Which occupied and virtual blocks of T1 and T2 matter: 8 electrons in 7 orbitals of vinyl acetate with its C2–O3 bond stretched to 2.90 Å

Vinyl acetate (C₄H₆O₂, SMILES C=COC(C)=O, with its heavy atoms numbered from the left), with its C2–O3 bond stretched from 1.38 to 2.90 Å. Bond lengths in Å: C1–C2 1.32; C4–O6 1.20. We keep 8 electrons in 7 localized RHF/6-31G orbitals, and freeze the other 38. Filled in the mean field: 1 = σ(C2–O3), 2 = p(O3), 3 = π(C4–O6), 4 = π(C1–C2). Empty: 5 = π*(C1–C2), 6 = σ*(C2–O3), 7 = π*(C4–O6).

H = Σ h_pq E_pq + ½ Σ (pq|rs)(E_pq E_rs − δ_qr E_ps), where E_pq = a_p†a_q + b_p†b_q, and a and b annihilate up and down electrons. Our bounds are for this finite model, defined by these rounded integrals, with h_pq = h_qp, (pq|rs) = (qp|rs) = (rs|pq) and all others zero. Repulsion integrals under 2 were replaced by their mean field. All energies are in millihartree.
h11 = −3010, h22 = −3064, h33 = −2328, h44 = −1921, h55 = −1613, h66 = −2182, h77 = −2110, h16 = 349, h23 = −45, h24 = −4, h25 = −18, h27 = 232, h37 = −70, h45 = 159, h57 = 5
(11|11) = 601, (11|22) = 567, (11|33) = 241, (11|44) = 204, (11|55) = 202, (11|66) = 339, (11|77) = 321, (22|22) = 690, (22|33) = 268, (22|44) = 156, (22|55) = 153, (22|66) = 273, (22|77) = 379, (33|33) = 607, (33|44) = 123, (33|55) = 121, (33|66) = 166, (33|77) = 492, (44|44) = 463, (44|55) = 470, (44|66) = 400, (44|77) = 127, (55|55) = 503, (55|66) = 401, (55|77) = 125, (66|66) = 532, (66|77) = 188, (77|77) = 542
(12|12) = 33, (14|14) = 3, (15|15) = 3, (16|16) = 110, (17|17) = 4, (23|23) = 9, (26|26) = 6, (27|27) = 66, (37|37) = 136, (45|45) = 145, (46|46) = 15, (56|56) = 17
(11|16) = −139, (11|23) = −4, (11|25) = 6, (11|27) = −97, (11|37) = 39, (11|45) = −36, (11|57) = −2, (22|16) = −159, (22|23) = −4, (22|25) = 9, (22|27) = −122, (22|37) = 56, (22|45) = −20, (22|57) = −3, (33|16) = −34, (33|23) = −15, (33|25) = 2, (33|27) = 63, (33|37) = −109, (33|45) = −17, (44|16) = 84, (44|25) = −3, (44|27) = −10, (44|45) = −16, (55|16) = 84, (55|25) = −4, (55|27) = −10, (55|45) = 12, (66|16) = 77, (66|23) = −2, (66|27) = −33, (66|37) = 10, (66|45) = −102, (77|16) = −66, (77|23) = 14, (77|25) = 4, (77|27) = 47, (77|37) = 27, (77|45) = −16
(12|17) = −10, (12|26) = −13, (12|67) = 5, (14|15) = −2, (14|46) = 6, (14|56) = −6, (15|46) = −6, (15|56) = 6, (16|23) = 2, (16|25) = −4, (16|27) = 38, (16|37) = −16, (16|45) = −29, (17|26) = 5, (17|67) = −2, (23|27) = 11, (23|37) = 31, (25|27) = −2, (26|67) = −2, (46|56) = −14

We want the energy E of the lowest singlet to within 0.7, using only some blocks of the three-index conditions. A block takes each factor from one class of the mean field's orbitals: occupied (o), {1,2,3,4}; virtual (v), {5,6,7}. The variational 2-RDM (two-electron reduced density matrix) lower bound, or bootstrap, is a semidefinite program. Its unknowns are the one- and two-body moments (expectation values), and it minimizes ⟨H⟩ under conditions that the true state meets. The moments that it finds, the minimizer, need not be those of any state. They can be taken real, and averaged over spin rotations and the changes of orbitals' signs that leave H unchanged. We start with the sum rules ⟨N⟩ = 8, ⟨E_pq N⟩ = 8⟨E_pq⟩ and ⟨S²⟩ = 0, and with ⟨O†O⟩ ≥ 0 for every O that removes two electrons (the P condition), adds two (Q) or moves one (G). At each step we try further conditions, shortlist them, and from that list keep the cheapest that meets the target, or else the cheapest that gains at least two thirds as much as the best. A new block can be a matrix of its own, or share one with other blocks, which adds the entries between them. If it joins the last matrix that we kept, we count only the rise in cost.

For orbital 1, say, α1 = a1†a1, β1 = b1†b1, α1′ = 1 − α1, n1 = E11, m1 = 2 − n1, S1 is its spin, and z1 and d1 project on zero and double occupation. A configuration lists the number of electrons in each orbital. The upper bound comes from a trial state, here the lowest singlet eigenvector, at −12225.17. Its main configurations, with their weights rounded down, are 2222000 85.1%, 2220200 3.9%, 1222010 3.2%, 0222020 2.7%, 2202002 1.7%, 1122011 0.69%. Numbers are computed in floating point unless they are called proved. Proved bounds are rounded outwards. Unproved energies and gains can be off by 1 in their last digit, as we round them so that they add up. Working uses the printed numbers, an expectation value given without working uses the unrounded moments, and a 0 may be a small number rounded.

Step 1. P, Q and G give −12236.55, which leaves a gap of 11.38. We show a few of the moments, rounded, in units of 10⁻⁴. We mostly pick ones that differ a lot from the trial state's, or that a test below depends on.
moment | meaning | trial state | minimizer
n6 | electrons in σ*(C2–O3) | 1156 | 1633
m3n7 | holes in π(C4–O6) times electrons in π*(C4–O6) | 916 | 1038
m4n5 | holes in π(C1–C2) times electrons in π*(C1–C2) | 1836 | 2030
m4n6 | holes in π(C1–C2) times electrons in σ*(C2–O3) | 179 | 744
n6n7 | electrons in σ*(C2–O3) times electrons in π*(C4–O6) | 214 | 1018
E72 | an electron from p(O3) to π*(C4–O6) | −510 | −279
E61² | a pair from σ(C2–O3) to σ*(C2–O3) | −3314 | −3764
Against the trial state, the minimizer changes the terms of H that move no electrons by +13.1. Among the others, it saves most on moving a pair from σ(C2–O3) to σ*(C2–O3) (−5.0), then an electron from p(O3) to π*(C4–O6) (−4.3), then a pair from p(O3) to π*(C4–O6) (−3.5).
With K = n5 + n6 + n7 electrons excited, ⟨K(K − 1)⟩/⟨K⟩ would be 1 for double excitations alone. It is 1.04 in the trial state and 1.62 in the minimizer, whose excitations come in larger bunches.

To find the numbered tests, we scan thousands of simple three-index inequalities at the minimizer, and pick a few that it breaks, favouring short ones with a large estimated gain.

Erdahl's T2 condition is ⟨O†O + OO†⟩ ≥ 0 for any sum O of products of a creator followed by two annihilators. The three-body terms cancel.
(1) This tests the spins and occupations of π(C4–O6), σ*(C2–O3) and π*(C4–O6) with the T2 operators u = b6†a3b7 and v = b6†b3a7, writing (u,v) for ⟨u†v + vu†⟩.
(u,u) = ⟨α3β6′β7 + α3′β6β7′⟩ = ⟨½ n7 + ¼ m3n6 − ¼ m3n7 − ¼ n6n7 + ⅓ S3·S6 − ⅓ S3·S7 − ⅓ S6·S7⟩ = ½(676) + ¼(397) − ¼(1038) − ¼(1018) + ⅓(−69) − ⅓(−46) − ⅓(−30) ≈ −74, which is already impossible
(v,v) = ⟨β3β6′α7 + β3′β6α7′⟩ = ⟨½ n7 + ¼ m3n6 − ¼ m3n7 − ¼ n6n7 − ⅓ S3·S6 − ⅓ S3·S7 + ⅓ S6·S7⟩ = ½(676) + ¼(397) − ¼(1038) − ¼(1018) − ⅓(−69) − ⅓(−46) + ⅓(−30) ≈ −48, which is already impossible
(u,v) = ⟨−a3†b7†b3a7⟩ = ⟨⅔ S3·S7⟩ = ⅔(−46) ≈ −31
For O = u + v, (O,O) = −74 + (−48) + 2(−31) = −184, which is impossible. The trial state gives 71.

T1 is like T2, but for products of three annihilators.
(2) This tests the spins and occupations of π(C1–C2), π*(C1–C2) and σ*(C2–O3) with the T1 operators u = a4a5b6 and v = a4b5a6.
(u,u) = ⟨α4α5β6 + α4′α5′β6′⟩ = ⟨½ m4 − ¼ m4n5 − ¼ m4n6 + ¼ n5n6 + ⅓ S4·S5 − ⅓ S4·S6 − ⅓ S5·S6⟩ = ½(1087) − ¼(2030) − ¼(744) + ¼(284) + ⅓(−40) − ⅓(67) − ⅓(−140) = −68, which is already impossible
(v,v) = ⟨α4β5α6 + α4′β5′α6′⟩ = ⟨½ m4 − ¼ m4n5 − ¼ m4n6 + ¼ n5n6 − ⅓ S4·S5 + ⅓ S4·S6 − ⅓ S5·S6⟩ = ½(1087) − ¼(2030) − ¼(744) + ¼(284) − ⅓(−40) + ⅓(67) − ⅓(−140) ≈ 3.3
(u,v) = ⟨−a5†b6†b5a6⟩ = ⟨⅔ S5·S6⟩ = ⅔(−140) ≈ −93
For O = u + v, (O,O) = −68 + 3.3 + 2(−93) ≈ −251, which is impossible. The trial state gives 20.5.

A condition's cost is its number of Lagrange multipliers: one for an equation or inequality, and r(r + 1)/2 for each spin block with r rows, which makes 3724 for P, Q and G. Its least eigenvalue is that of its matrix at the current minimizer, in the moments' units, with a row for each distinct product of operators. Its gain is the rise in the bound when we add it and solve again.
condition | cost | least eigenvalue | gain
T1 on ooo | 220 | 8663 | 0.00
T1 on oov | 1347 | −107 | 3.07
T1 on ovv | 744 | −174 | 3.99
T1 on vvv | 37 | 8418 | 0.00
T2 on o†oo | 2380 | −11 | 0.03
T2 on o†ov | 5832 | −115 | 2.50
T2 on o†vv | 744 | 8480 | 0.00
T2 on v†oo | 1347 | 8508 | 0.00
T2 on v†ov | 3294 | −131 | 2.52
T2 on v†vv | 423 | −34 | 0.08
We keep T1 on ovv, and the gap falls to 7.39.

Step 2.
moment | meaning | trial state | minimizer
m1n7 | holes in σ(C2–O3) times electrons in π*(C4–O6) | 213 | 821
m3n6 | holes in π(C4–O6) times electrons in σ*(C2–O3) | 117 | 765
n6n7 | electrons in σ*(C2–O3) times electrons in π*(C4–O6) | 214 | 1028
S1·S7 | spin correlation of σ(C2–O3) and π*(C4–O6) | 10 | 80
E73² | a pair from π(C4–O6) to π*(C4–O6) | −2828 | −3038
⟨K(K − 1)⟩/⟨K⟩ is 1.80, against 1.04 in the trial state.

(3) This tests the spins and occupations of σ(C2–O3), π(C4–O6) and π*(C4–O6) with the T1 operators u = b1a3a7 and v = a1a3b7.
(u,u) = ⟨β1α3α7 + β1′α3′α7′⟩ = ⟨½ n7 + ¼ m1m3 − ¼ m1n7 − ¼ m3n7 − ⅓ S1·S3 − ⅓ S1·S7 + ⅓ S3·S7⟩ = ½(708) + ¼(534) − ¼(821) − ¼(1085) − ⅓(1) − ⅓(80) + ⅓(−52) ≈ −33, which is already impossible
(v,v) = ⟨α1α3β7 + α1′α3′β7′⟩ = ⟨½ n7 + ¼ m1m3 − ¼ m1n7 − ¼ m3n7 + ⅓ S1·S3 − ⅓ S1·S7 − ⅓ S3·S7⟩ = ½(708) + ¼(534) − ¼(821) − ¼(1085) + ⅓(1) − ⅓(80) − ⅓(−52) = 2
(u,v) = ⟨−a1†b7†b1a7⟩ = ⟨⅔ S1·S7⟩ = ⅔(80) ≈ 53
For O = 2u − v, (O,O) = 4(−33) + 2 − 4(53) = −342, which is impossible. The trial state gives 172.

(4) This tests the amplitude for moving two electrons from p(O3) and σ*(C2–O3) to σ(C2–O3) and π*(C4–O6) with the T2 operators u = b6†a3a7 and v = b1†a2a3.
(u,u) = ⟨α3β6′α7 + α3′β6α7′⟩ = ⟨½ n7 + ¼ m3n6 − ¼ m3n7 − ¼ n6n7 + ⅓ S3·S6 + ⅓ S3·S7 + ⅓ S6·S7⟩ = ½(708) + ¼(765) − ¼(1085) − ¼(1028) + ⅓(−40) + ⅓(−52) + ⅓(−83) ≈ −41, which is already impossible
(v,v) = ⟨β1′α2α3 + β1α2′α3′⟩ = ⟨½ m1 − ¼ m1m2 − ¼ m1m3 + ¼ m2m3 + ⅓ S1·S2 + ⅓ S1·S3 + ⅓ S2·S3⟩ = ½(1280) − ¼(147) − ¼(534) + ¼(281) + ⅓(−19) + ⅓(1) + ⅓(13) ≈ 538
(u,v) = ⟨a7†b1†b6a2⟩ = ⟨⅙ E12E76 + ⅓ E72E16⟩ = ⅙(−216) + ⅓(423) = 105
For O = 4u − v, (O,O) = 16(−41) + 538 − 8(105) = −958, which is impossible. The trial state gives 489.

From here on we list a block on its own only if its least eigenvalue is negative, and among the six lowest for single blocks. We try only a few shared matrices: up to five that add a block to the last matrix that we kept and, from step 3, up to two that pair new blocks of the other type, T1 or T2. Where there are more to choose from, we compare their least eigenvalues, and favour low ones. We solve with 12 conditions, and list 7.
condition | cost | least eigenvalue | gain
T1 on oov | 1347 | −93 | 1.19
T2 on o†oo | 2380 | −22 | 0.01
T2 on o†ov | 5832 | −29 | 0.72
T2 on v†ov | 3294 | −60 | 0.72
T1 on ovv and ooo in one matrix | 988 | −58 | 0.56
T1 on ovv and oov in one matrix | 3291 | −103 | 2.57
T1 on ovv and vvv in one matrix | 337 | −34 | 0.21
We keep T1 on ovv and oov in one matrix, and the gap falls to 4.82.

Step 3.
moment | meaning | trial state | minimizer
m3n6 | holes in π(C4–O6) times electrons in σ*(C2–O3) | 117 | 746
m3n7 | holes in π(C4–O6) times electrons in π*(C4–O6) | 916 | 1033
n6n7 | electrons in σ*(C2–O3) times electrons in π*(C4–O6) | 214 | 1001
E61² | a pair from σ(C2–O3) to σ*(C2–O3) | −3314 | −3412
E72² | a pair from p(O3) to π*(C4–O6) | −682 | −1060
⟨K(K − 1)⟩/⟨K⟩ is 1.66, against 1.04 in the trial state.

(5) This tests the amplitude for moving a pair from p(O3) to π*(C4–O6) with the T1 operators u = a3a7b7, v = b2a3a7 and w = a2b2a3.
(u,u) = ⟨α3α7β7 + α3′α7′β7′⟩ = ⟨½ m3 + d7 − ½ m3n7⟩ = 20
(v,v) = ⟨β2α3α7 + β2′α3′α7′⟩ = ⟨½ n7 + ¼ m2m3 − ¼ m2n7 − ¼ m3n7 − ⅓ S2·S3 − ⅓ S2·S7 + ⅓ S3·S7⟩ = 41
(w,w) = ⟨α2β2α3 + α2′β2′α3′⟩ = ⟨1 − m2 − ½ m3 + z2 + ½ m2m3⟩ = 9637
(u,v) = ⟨−b7†b2α3′ + b7†b2α7⟩ = ⟨½ E72n7 − ⅓ E72m3 + ⅙ E73E32⟩ = −18
(u,w) = ⟨a7†b7†b2a2⟩ = ⟨½ E72²⟩ = −530
(v,w) = ⟨a7†a2 − a7†a2β2′ − a7†a2α3′⟩ = ⟨½ E72 − ½ E72m2 − ⅙ E72m3 − ⅙ E73E32⟩ = −244
For O = 18u + 10v + w, (O,O) = 324(20) + 100(41) + 9637 + 360(−18) + 36(−530) + 20(−244) = −10223, which is impossible. The trial state gives 913.

(6) This tests the amplitude for moving a pair from σ(C2–O3) to σ*(C2–O3) with the T2 operators u = E76a6 and v = E71a1.
(u,u) = ⟨½ n7 + d6 − ½ n6n7⟩ = ½(693) + 358 − ½(1001) = 204
(v,v) = ⟨1 − m1 − ½ n7 + z1 + ½ m1n7⟩ = 10000 − 1203 − ½(693) + 339 + ½(803) = 9191
(u,v) = ⟨½ E61²⟩ = ½(−3412) = −1706
For O = 5u + v, (O,O) = 25(204) + 9191 + 10(−1706) = −2769, which is impossible. The trial state gives 5326.

We solve with 12 conditions, and list 7.
condition | cost | least eigenvalue | gain
T2 on o†oo | 2380 | −22 | 0.01
T2 on o†ov | 5832 | −10 | 0.14
T2 on v†ov | 3294 | −29 | 0.07
T1 on ovv, oov and ooo in one matrix | 2020 | −84 | 1.67
T1 on ovv, oov and vvv in one matrix | 739 | −74 | 0.54
T2 on v†oo and v†vv in one matrix | 3228 | −119 | 0.26
T2 on o†vv and v†ov in one matrix | 7062 | −93 | 0.23
The last addition has cut the gain of T2 on v†ov from 0.72 to 0.07. We keep T1 on ovv, oov and ooo in one matrix, and the gap falls to 3.15.

Step 4.
moment | meaning | trial state | minimizer
d7 | π*(C4–O6) doubly occupied | 227 | 256
m3n6 | holes in π(C4–O6) times electrons in σ*(C2–O3) | 117 | 484
n6n7 | electrons in σ*(C2–O3) times electrons in π*(C4–O6) | 214 | 631
S6·S7 | spin correlation of σ*(C2–O3) and π*(C4–O6) | −12 | −36
E72² | a pair from p(O3) to π*(C4–O6) | −682 | −1003
Against the trial state, the minimizer changes the terms of H that move no electrons by +3.3. Among the others, it saves most on moving a pair from p(O3) to π*(C4–O6) (−2.1), then an electron from π(C1–C2) to π*(C1–C2) (−1.5), then a pair from π(C4–O6) to π*(C4–O6) (−1.3).
⟨K(K − 1)⟩/⟨K⟩ is 1.38, against 1.04 in the trial state.

(7) This tests the spins and occupations of π(C4–O6), σ*(C2–O3) and π*(C4–O6) with the T2 operators u = b3†a3a6, v = b7†a6a7 and w = b2†a2a6.
(u,u) = ⟨α3β3′α6 + α3′β3α6′⟩ = ⟨½ m3 − z3 + ⅔ S3·S6⟩ = ½(527) − 225 + ⅔(−11) ≈ 31
(v,v) = ⟨α6α7β7′ + α6′α7′β7⟩ = ⟨½ n7 − d7 + ⅔ S6·S7⟩ = ½(653) − 256 + ⅔(−36) = 46.5
(w,w) = ⟨α2β2′α6 + α2′β2α6′⟩ = ⟨½ m2 − z2 + ⅔ S2·S6⟩ = ½(158) − 31 + ⅔(14) ≈ 57
(u,v) = ⟨a3†b7†b3a7⟩ = ⟨−⅔ S3·S7⟩ = −⅔(−51) = 34
(u,w) = ⟨−a2†b3†b2a3⟩ = ⟨⅔ S2·S3⟩ = ⅔(1) ≈ 0.7
(v,w) = ⟨a2†b7†b2a7⟩ = ⟨−⅔ S2·S7⟩ = −⅔(−58) ≈ 39
For O = 3u − 3v + 2w, (O,O) = 9(31) + 9(46.5) + 4(57) − 18(34) + 12(0.7) − 12(39) ≈ −146, which is impossible. The trial state gives 21.5.

We solve with 10 conditions, and list 5.
condition | cost | least eigenvalue | gain
T2 on o†ov | 5832 | −7.6 | 0.06
T2 on v†ov | 3294 | −8.3 | 0.03
T1 on ovv, oov, ooo and vvv in one matrix | 903 | −14 | 0.20
T2 on o†ov and v†ov in one matrix | 17766 | −20 | 0.29
T2 on o†ov and v†oo in one matrix | 12651 | −18 | 0.23
We keep T1 on ovv, oov, ooo and vvv in one matrix, and the gap falls to 2.95.

Step 5.
moment | meaning | trial state | minimizer
z1 | σ(C2–O3) empty | 315 | 327
m3n6 | holes in π(C4–O6) times electrons in σ*(C2–O3) | 117 | 461
n6n7 | electrons in σ*(C2–O3) times electrons in π*(C4–O6) | 214 | 609
E72² | a pair from p(O3) to π*(C4–O6) | −682 | −971
E41E65 | electrons from σ(C2–O3) to π(C1–C2) and from π*(C1–C2) to σ*(C2–O3) | 453 | 592
⟨K(K − 1)⟩/⟨K⟩ is 1.50, against 1.04 in the trial state.

(8) This tests the amplitude for moving two electrons from σ(C2–O3) and π*(C1–C2) to π(C1–C2) and σ*(C2–O3) with the T2 operators u = b1†a1a6, v = b4†a4a6 and w = b4†a1a5.
(u,u) = ⟨α1β1′α6 + α1′β1α6′⟩ = ⟨½ m1 − z1 + ⅔ S1·S6⟩ = ½(1159) − 327 + ⅔(−358) ≈ 13.8
(v,v) = ⟨α4β4′α6 + α4′β4α6′⟩ = ⟨½ m4 − z4 + ⅔ S4·S6⟩ = ½(1053) − 456 + ⅔(20) ≈ 84
(w,w) = ⟨α1β4′α5 + α1′β4α5′⟩ = ⟨½ m1 − ¼ m1m4 − ¼ m1n5 + ¼ m4n5 + ⅓ S1·S4 + ⅓ S1·S5 + ⅓ S4·S5⟩ = ½(1159) − ¼(188) − ¼(144) + ¼(1898) + ⅓(−56) + ⅓(22) + ⅓(−57) ≈ 941
(u,v) = ⟨−a1†b4†b1a4⟩ = ⟨⅔ S1·S4⟩ = ⅔(−56) ≈ −37
(u,w) = ⟨−a6†b4†b1a5⟩ = ⟨−⅓ E41E65 − ⅙ E61E45⟩ = −⅓(592) − ⅙(−406) ≈ −130
(v,w) = ⟨a4†a6†a5a1⟩ = ⟨⅙ E41E65 − ⅙ E61E45⟩ = ⅙(592) − ⅙(−406) ≈ 166
For O = 9u + 2v + w, (O,O) = 81(13.8) + 4(84) + 941 + 36(−37) + 18(−130) + 4(166) ≈ −613, which is impossible. The trial state gives 220.

We solve with 8 conditions, and list 4.
condition | cost | least eigenvalue | gain
T2 on o†ov | 5832 | −9.3 | 0.09
T2 on v†ov | 3294 | −3.2 | 0.00
T2 on o†ov and v†oo in one matrix | 12651 | −25 | 0.21
T2 on o†oo and o†ov in one matrix | 15508 | −16 | 0.36
We keep T2 on o†oo and o†ov in one matrix, and the gap falls to 2.59.

Step 6.
moment | meaning | trial state | minimizer
m1m3 | holes in σ(C2–O3) times holes in π(C4–O6) | 117 | 404
m3n6 | holes in π(C4–O6) times electrons in σ*(C2–O3) | 117 | 417
n6n7 | electrons in σ*(C2–O3) times electrons in π*(C4–O6) | 214 | 542
E54 | an electron from π(C1–C2) to π*(C1–C2) | 621 | 633
E72² | a pair from p(O3) to π*(C4–O6) | −682 | −878
⟨K(K − 1)⟩/⟨K⟩ is 1.29, against 1.04 in the trial state.

We solve with 8 conditions, and list 4.
condition | cost | least eigenvalue | gain
T2 on o†oo, o†ov and o†vv in one matrix | 7368 | −8.8 | 0.15
T2 on o†oo, o†ov and v†oo in one matrix | 10323 | −22 | 0.30
T2 on o†oo, o†ov and v†ov in one matrix | 17406 | −12 | 0.42
T2 on o†oo, o†ov and v†vv in one matrix | 5391 | −11 | 0.18
We keep T2 on o†oo, o†ov and v†oo in one matrix, and the gap falls to 2.29.

Step 7. The unit is now 10⁻⁵.
moment | meaning | trial state | minimizer
z1 | σ(C2–O3) empty | 3146 | 3292
m3n6 | holes in π(C4–O6) times electrons in σ*(C2–O3) | 1174 | 3165
n6n7 | electrons in σ*(C2–O3) times electrons in π*(C4–O6) | 2135 | 4365
S1·S4 | spin correlation of σ(C2–O3) and π(C1–C2) | −380 | −502
E54 | an electron from π(C1–C2) to π*(C1–C2) | 6212 | 6378
Against the trial state, the minimizer changes the terms of H that move no electrons by +4.46. Among the others, it saves most on moving an electron from π(C1–C2) to π*(C1–C2) (−1.57), then an electron from σ(C2–O3) to σ*(C2–O3) (−1.53), then a pair from p(O3) to π*(C4–O6) (−1.13).

(9) This tests the spins and occupations of π(C1–C2), π*(C1–C2) and σ*(C2–O3) with the T2 operators u = b1†a1a6, v = b5†a5a6 and w = b4†a4a6.
(u,u) = ⟨α1β1′α6 + α1′β1α6′⟩ = ⟨½ m1 − z1 + ⅔ S1·S6⟩ = ½(11975) − 3292 + ⅔(−3718) ≈ 217
(v,v) = ⟨α5β5′α6 + α5′β5α6′⟩ = ⟨½ n5 − d5 + ⅔ S5·S6⟩ = ½(10053) − 4437 + ⅔(−501) = 255.5
(w,w) = ⟨α4β4′α6 + α4′β4α6′⟩ = ⟨½ m4 − z4 + ⅔ S4·S6⟩ = ½(10392) − 4502 + ⅔(206) ≈ 831
(u,v) = ⟨−a1†b5†b1a5⟩ = ⟨⅔ S1·S5⟩ = ⅔(61) ≈ 41
(u,w) = ⟨−a1†b4†b1a4⟩ = ⟨⅔ S1·S4⟩ = ⅔(−502) ≈ −335
(v,w) = ⟨−a4†b5†b4a5⟩ = ⟨⅔ S4·S5⟩ = ⅔(−574) ≈ −383
For O = 6u + 6v + 5w, (O,O) = 36(217) + 36(255.5) + 25(831) + 72(41) + 60(−335) + 60(−383) = −2343, which is impossible. The trial state gives 1244.

We solve with 6 conditions, and list 4.
condition | cost | least eigenvalue | gain
T2 on v†ov | 3294 | −24 | 0.00
T2 on o†oo, o†ov, v†oo and o†vv in one matrix | 9312 | −141 | 0.36
T2 on o†oo, o†ov, v†oo and v†ov in one matrix | 21510 | −276 | 0.99
T2 on o†oo, o†ov, v†oo and v†vv in one matrix | 6849 | −163 | 0.68
We keep T2 on o†oo, o†ov, v†oo and v†vv in one matrix, and the gap falls to 1.61.

We stop here, at our limit of seven steps.

T2′ extends T2 by letting each of its two squares add its own single annihilators, on any of the same orbitals, to O.
These seven additions cost 39638, and fall short of the target. Leaving out each matrix in turn would lose 1.32 and 1.34. For comparison, P, Q and G would leave 2.95 with all of T1 at a cost of 6958, or 0.23 with all of T2′ at a cost of 74781.

For the conditions that we kept, the Lagrange multipliers write H as a constant plus terms with nonnegative expectation values (a sum-of-squares certificate, too long to print). Rounding them and the trial state, checking in exact arithmetic and rounding the result outwards proves −12226.78 ≤ E ≤ −12225.17.
Evaluating the certificate in the trial state shows where the remaining gap is, rounded so as to add up: 0.08 in P, 0.07 in Q, 0.85 in G, 0.20 in T1 on ovv, oov, ooo and vvv in one matrix and 0.41 in T2 on o†oo, o†ov, v†oo and v†vv in one matrix.